Frustration among ten commuting Pauli strings on five qubits

Each site has a spin ½ with Pauli matrices X, Y, Z, and a string is a product of these. Using the relations among its commuting terms, find the lowest eigenvalue E₀ of
  (a) H = Z₁X₂ − 3Z₃X₄ − Z₃Z₅ + 3X₄Z₅ + 3X₁Z₂Z₃ + 2Y₁Y₂X₄ − 2Y₁Y₂Z₅ − Z₁X₂Z₃Z₅ − Z₁X₂X₄Z₅ + 2Z₁Y₃Z₄Y₅
  (b) H = −2Y₁Y₂ − 2Z₃Y₄ + Z₃Y₅ − 2Y₄Y₅ + X₁X₂Z₃ − X₁X₂Y₄ + 2X₁X₂Y₅ − Y₁Y₂Y₄Y₅ + Y₁Y₃Z₄X₅ − 2Y₂X₃Z₄Z₅
  (c) H = 5Z₁X₂ + 3Z₃Z₄ + 3Z₃Y₅ − 3Z₄Y₅ + 4Y₁Y₂Z₃ − 2X₁Z₂Z₄ + 5X₁Z₂Y₅ − 5Z₁X₂Z₃Z₄ − 5Z₁X₃X₄Z₅ − 5X₂X₃X₄Z₅
  (d) H = −Y₁X₂ + X₃Z₄ + X₃Y₅ − Z₄Y₅ − X₁Y₂X₃ − Z₁Z₂Y₅ − X₁Y₂Y₅ − Y₁X₂X₃Z₄ − Y₁Z₃Y₄X₅ + X₂Y₃Y₄Z₅

(a) Give each string the sign that H favours: g₁ = −Z₁X₂, g₂ = Z₃X₄, g₃ = Z₃Z₅, g₄ = −X₄Z₅, g₅ = −X₁Z₂Z₃, g₆ = −Y₁Y₂X₄, g₇ = Y₁Y₂Z₅, g₈ = Z₁X₂Z₃Z₅, g₉ = Z₁X₂X₄Z₅, g₁₀ = −Z₁Y₃Z₄Y₅. With the projectors uₖ = (1 − gₖ)/2,
  H = −19 + 2u₁ + 6u₂ + 2u₃ + 6u₄ + 6u₅ + 4u₆ + 4u₇ + 2u₈ + 2u₉ + 4u₁₀.

Where a product is −1, at least one factor is −1. Among the frustrated products are
  g₂g₃g₄ = (X₄Z₅)(−X₄Z₅) = −1, so u₂ + u₃ + u₄ ≥ 1
  g₅g₇g₈ = (−Z₁X₂Z₃Z₅)(Z₁X₂Z₃Z₅) = −1, so u₅ + u₇ + u₈ ≥ 1
  g₁g₂g₅g₆ = (−Z₁X₂Z₃X₄)(−X₁Z₂Z₃)(−Y₁Y₂X₄) = (Y₁Y₂X₄)(−Y₁Y₂X₄) = −1, so u₁ + u₂ + u₅ + u₆ ≥ 1
  g₂g₅g₇g₉ = (−X₁Z₂X₄)(Y₁Y₂Z₅)(Z₁X₂X₄Z₅) = (−Z₁X₂X₄Z₅)(Z₁X₂X₄Z₅) = −1, so u₂ + u₅ + u₇ + u₉ ≥ 1
With weights 2, 2, 2 and 2 they add up to 2u₁ + 6u₂ + 2u₃ + 2u₄ + 6u₅ + 2u₆ + 4u₇ + 2u₈ + 2u₉ ≥ 8. No coefficient exceeds H's, so E₀ ≥ −19 + 8 = −11.

The strings g₁, g₂, g₃, g₅ and g₁₀ are independent, so some state has g₁ = g₂ = g₁₀ = 1, g₃ = g₅ = −1. In it
  g₄ = −g₂g₃ = 1
  g₆ = −g₁g₂g₅ = 1
  g₇ = g₁g₃g₅ = 1
  g₈ = −g₁g₃ = 1
  g₉ = −g₁g₂g₃ = 1
It pays for g₃ and g₅, and has energy −19 + 2 + 6 = −11. The bounds meet, so E₀ = −11.

(b) Let g₁ = Y₁Y₂, g₂ = Z₃Y₄, g₃ = −Z₃Y₅, g₄ = Y₄Y₅, g₅ = −X₁X₂Z₃, g₆ = X₁X₂Y₄, g₇ = −X₁X₂Y₅, g₈ = Y₁Y₂Y₄Y₅, g₉ = −Y₁Y₃Z₄X₅, g₁₀ = Y₂X₃Z₄Z₅. Then
  H = −15 + 4u₁ + 4u₂ + 2u₃ + 4u₄ + 2u₅ + 2u₆ + 4u₇ + 2u₈ + 2u₉ + 4u₁₀.

Among the frustrated products are
  g₂g₃g₄ = (−Y₄Y₅)(Y₄Y₅) = −1, so u₂ + u₃ + u₄ ≥ 1
  g₂g₅g₆ = (−X₁X₂Y₄)(X₁X₂Y₄) = −1, so u₂ + u₅ + u₆ ≥ 1
With weights 2 and 2 they add up to 4u₂ + 2u₃ + 2u₄ + 2u₅ + 2u₆ ≥ 4, so E₀ ≥ −15 + 4 = −11.

The strings g₁, g₂, g₃, g₅ and g₉ are independent, so some state has g₁ = g₂ = g₅ = g₉ = 1, g₃ = −1. In it
  g₄ = −g₂g₃ = 1
  g₆ = −g₂g₅ = −1
  g₇ = −g₃g₅ = 1
  g₈ = −g₁g₂g₃ = 1
  g₁₀ = −g₁g₃g₉ = 1
It pays for g₃ and g₆, and has energy −15 + 2 + 2 = −11. The bounds meet, so E₀ = −11.

(c) Let g₁ = −Z₁X₂, g₂ = −Z₃Z₄, g₃ = −Z₃Y₅, g₄ = Z₄Y₅, g₅ = −Y₁Y₂Z₃, g₆ = X₁Z₂Z₄, g₇ = −X₁Z₂Y₅, g₈ = Z₁X₂Z₃Z₄, g₉ = Z₁X₃X₄Z₅, g₁₀ = X₂X₃X₄Z₅. Then
  H = −40 + 10u₁ + 6u₂ + 6u₃ + 6u₄ + 8u₅ + 4u₆ + 10u₇ + 10u₈ + 10u₉ + 10u₁₀.

Among the frustrated products are
  g₁g₉g₁₀ = (−X₂X₃X₄Z₅)(X₂X₃X₄Z₅) = −1, so u₁ + u₉ + u₁₀ ≥ 1
  g₄g₆g₇ = (X₁Z₂Y₅)(−X₁Z₂Y₅) = −1, so u₄ + u₆ + u₇ ≥ 1
With weights 10 and 4 they add up to 10u₁ + 4u₄ + 4u₆ + 4u₇ + 10u₉ + 10u₁₀ ≥ 14, so E₀ ≥ −40 + 14 = −26.

The strings g₁, g₂, g₃, g₅ and g₉ are independent, so some state has g₁ = g₂ = g₃ = g₅ = g₉ = 1. In it
  g₄ = g₂g₃ = 1
  g₆ = −g₁g₂g₅ = −1
  g₇ = g₁g₃g₅ = 1
  g₈ = g₁g₂ = 1
  g₁₀ = −g₁g₉ = −1
It pays for g₆ and g₁₀, and has energy −40 + 4 + 10 = −26. The bounds meet, so E₀ = −26.

(d) Let g₁ = Y₁X₂, g₂ = −X₃Z₄, g₃ = −X₃Y₅, g₄ = Z₄Y₅, g₅ = X₁Y₂X₃, g₆ = Z₁Z₂Y₅, g₇ = X₁Y₂Y₅, g₈ = Y₁X₂X₃Z₄, g₉ = Y₁Z₃Y₄X₅, g₁₀ = −X₂Y₃Y₄Z₅. Then
  H = −10 + 2u₁ + 2u₂ + 2u₃ + 2u₄ + 2u₅ + 2u₆ + 2u₇ + 2u₈ + 2u₉ + 2u₁₀.

Among the frustrated products are
  g₁g₂g₈ = (−Y₁X₂X₃Z₄)(Y₁X₂X₃Z₄) = −1, so u₁ + u₂ + u₈ ≥ 1
  g₃g₅g₇ = (−X₁Y₂Y₅)(X₁Y₂Y₅) = −1, so u₃ + u₅ + u₇ ≥ 1
With weights 2 and 2 they add up to 2u₁ + 2u₂ + 2u₃ + 2u₅ + 2u₇ + 2u₈ ≥ 4, so E₀ ≥ −10 + 4 = −6.

The strings g₁, g₂, g₃, g₅ and g₉ are independent, so some state has g₁ = g₅ = g₉ = 1, g₂ = g₃ = −1. In it
  g₄ = g₂g₃ = 1
  g₆ = −g₁g₃g₅ = 1
  g₇ = −g₃g₅ = 1
  g₈ = −g₁g₂ = 1
  g₁₀ = −g₁g₃g₉ = 1
It pays for g₂ and g₃, and has energy −10 + 2 + 2 = −6. The bounds meet, so E₀ = −6.